Which solvable potential comes closest to an attractive power law?

In the continuum in three dimensions, H = −∇² + V(r) (ħ = 1, mass ½), with V(r) = −1/r^(3/4). With n radial nodes, bound the levels (n = 0, ℓ = 1), (n = 1, ℓ = 0), (n = 0, ℓ = 2) and (n = 2, ℓ = 0) by pointwise comparison with solvable potentials. Errors, in brackets, are relative to the binding energy.

Bounds are rounded outwards (lower ones down, upper ones up). Errors and the gap come from the printed numbers.

Let U be V plus the centrifugal term. If U − W ≥ c everywhere, min–max puts each level above c plus W's level, and U − W ≤ c puts it below. Each c is proved in interval arithmetic, for rounded parameters. Only some of the forms tried are listed. On each side the last is the best, leaving aside any that barely improves on a simpler one. Errors are measured from the middle of the node count's interval.

For n = 0, ℓ = 1, U = −1/r^(3/4) + 2/r², and a validated node count gives −0.145653 < E < −0.145652.
- The Coulomb form, W = s(s − 1)/r² − b/r, has the level −b²/(2n + 2s)². With s = 2 and b = 1.2: W = 2/r² − 1.2/r and U − W ≥ −0.06104, tightest at r ≈ 6.6. Adding −(1.2/4)² ≈ −0.09000 gives E ≥ −0.1511 (3.7%).
- The Pöschl–Teller form, W = α²s(s − 1)/sinh²(αr) − α²b(b + 1) sech²(αr), has the level −α²(b − s − 2n)² if b > s + 2n. With α = 0.15, s = 1.49 and b = 2.56: W = 0.01642725/sinh²(0.15r) − 0.205056 sech²(0.15r) and U − W ≥ −0.1246, tightest at r ≈ 3.3 and 9.4. Adding −(0.15·1.07)² ≈ −0.02576 gives E ≥ −0.1504 (3.3%).
- From below, the search found no gain from moving s away from 2 in the Coulomb form.
- Pöschl–Teller, with α = 0.082, s = 2 and b = 6.29: W = 0.013448/sinh²(0.082r) − 0.3083229684 sech²(0.082r) and U − W ≤ 0.0001, tightest at r ≈ 8.0 and ∞. Adding −(0.082·4.29)² ≈ −0.1237 gives E ≤ −0.123 (16%).
- Kratzer, with s = 2.62 and b = 1.94: W = 4.2444/r² − 1.94/r and U − W ≤ 0.00021, tightest at r ≈ 5.8 and ∞. Adding −(1.94/5.24)² ≈ −0.13707 gives E ≤ −0.1368 (6.1%).
- The trigonometric Rosen–Morse form, W = s(s − 1)α²/sin²(αr) − bα cot(αr), has the level −b²/(2n + 2s)² + α²(n + s)² inside a wall at π/α. With α = 0.056, s = 2.15 and b = 1.28: W = 0.00775376/sin²(0.056r) − 0.07168 cot(0.056r) and U − W ≤ −0.070949, tightest at r ≈ 3.4 and 10. Adding 0.1204² − (1.28/4.3)² ≈ −0.074114 gives E ≤ −0.14506 (0.41%).
The gap is 3.7%. This is how far the two best curves lie from U:
r | 2.7 | 4.8 | 7.8 | 12 | 17
probability inside r | 2% | 15% | 50% | 86% | 98%
Pöschl–Teller, below | 0.00412 | 0.00332 | 0.00120 | 0.00273 | 0.01661
trigonometric Rosen–Morse, above | 0.00077 | 0.00034 | 0.00023 | 0.00016 | 0.00222

For n = 1, ℓ = 0, U = −1/r^(3/4), and a validated node count gives −0.13354 < E < −0.13353.
- Pöschl–Teller, with α = 0.24, s = 0.65 and b = 3.05: W = −0.013104/sinh²(0.24r) − 0.711504 sech²(0.24r) and U − W ≥ −0.1552, tightest at r ≈ 0.69 and 9.3. Adding −(0.24·0.4)² ≈ −0.0092 gives E ≥ −0.165 (24%).
- Coulomb, with s = 1 and b = 1.2: W = −1.2/r and U − W ≥ −0.0611, tightest at r ≈ 6.6. Adding −(1.2/4)² ≈ −0.0900 gives E ≥ −0.152 (14%).
- Pöschl–Teller, with α = 0.05, s = 1 and b = 8.83: W = −0.21699725 sech²(0.05r) and U − W ≤ 0.0001, tightest at r ≈ 13 and ∞. Adding −(0.05·5.83)² ≈ −0.0850 gives E ≤ −0.084 (37%).
- Kratzer, with s = 1.81 and b = 1.78: W = 1.4661/r² − 1.78/r and U − W ≤ 0, tightest at r ≈ 4.1 and ∞. Adding −(1.78/5.62)² ≈ −0.1003 gives E ≤ −0.100 (25%).
- Trigonometric Rosen–Morse, with α = 0.074, s = 1.15 and b = 1.08: W = 0.00094461/sin²(0.074r) − 0.07992 cot(0.074r) and U − W ≤ −0.09166, tightest at r ≈ 12. Adding 0.1591² − (1.08/4.3)² ≈ −0.03777 gives E ≤ −0.1294 (3.1%).

For n = 0, ℓ = 2, U = −1/r^(3/4) + 6/r², and a validated node count gives −0.090643 < E < −0.090642.
- Coulomb, with s = 3 and b = 1.42: W = 6/r² − 1.42/r and U − W ≥ −0.03684, tightest at r ≈ 13. Adding −(1.42/6)² ≈ −0.05601 gives E ≥ −0.0929 (2.5%).
- Pöschl–Teller, with α = 0.074, s = 2.18 and b = 4: W = 0.0140864624/sinh²(0.074r) − 0.10952 sech²(0.074r) and U − W ≥ −0.07379, tightest at r ≈ 7.9 and 18. Adding −(0.074·1.82)² ≈ −0.01814 gives E ≥ −0.0920 (1.5%).
- Pöschl–Teller, with α = 0.045, s = 3 and b = 9.33: W = 0.01215/sinh²(0.045r) − 0.1951672725 sech²(0.045r) and U − W ≤ 0.00018, tightest at r ≈ 15 and ∞. Adding −(0.045·6.33)² ≈ −0.08114 gives E ≤ −0.0809 (11%).
- Kratzer, with s = 3.89 and b = 2.3: W = 11.2421/r² − 2.3/r and U − W ≤ 0.00024, tightest at r ≈ 11 and ∞. Adding −(2.3/7.78)² ≈ −0.08740 gives E ≤ −0.0871 (3.9%).
- Trigonometric Rosen–Morse, with α = 0.029, s = 3.23 and b = 1.53: W = 0.0060576389/sin²(0.029r) − 0.04437 cot(0.029r) and U − W ≤ −0.043139, tightest at r ≈ 17. Adding 0.09367² − (1.53/6.46)² ≈ −0.047320 gives E ≤ −0.09045 (0.21%).

For n = 2, ℓ = 0, U = −1/r^(3/4), and a validated node count gives −0.08065 < E < −0.08064.
- Pöschl–Teller, with α = 0.16, s = 0.63 and b = 4.88: W = −0.00596736/sinh²(0.16r) − 0.73457664 sech²(0.16r) and U − W ≥ −0.10759, tightest at r ≈ 0.70 and 16. Adding −(0.16·0.25)² ≈ −0.00160 gives E ≥ −0.1092 (35%).
- Coulomb, with s = 1 and b = 1.42: W = −1.42/r and U − W ≥ −0.03684, tightest at r ≈ 13. Adding −(1.42/6)² ≈ −0.05601 gives E ≥ −0.0929 (15%).
- Pöschl–Teller, with α = 0.024, s = 1 and b = 14.3: W = −0.12602304 sech²(0.024r) and U − W ≤ 0.00061, tightest at r ≈ 27 and ∞. Adding −(0.024·9.3)² ≈ −0.04982 gives E ≤ −0.0492 (39%).
- Kratzer, with s = 2.38 and b = 2.09: W = 3.2844/r² − 2.09/r and U − W ≤ 0, tightest at r ≈ 7.9 and ∞. Adding −(2.09/8.76)² ≈ −0.05692 gives E ≤ −0.0569 (29%).
- Trigonometric Rosen–Morse, with α = 0.041, s = 1.24 and b = 1.21: W = 0.0005002656/sin²(0.041r) − 0.04961 cot(0.041r) and U − W ≤ −0.05995, tightest at r ≈ 24. Adding 0.13284² − (1.21/6.48)² ≈ −0.01722 gives E ≤ −0.0771 (4.4%).

By these comparisons, the step from (n = 0, ℓ = 1) up to (n = 1, ℓ = 0) is between −0.007 and 0.021, which leaves their order open.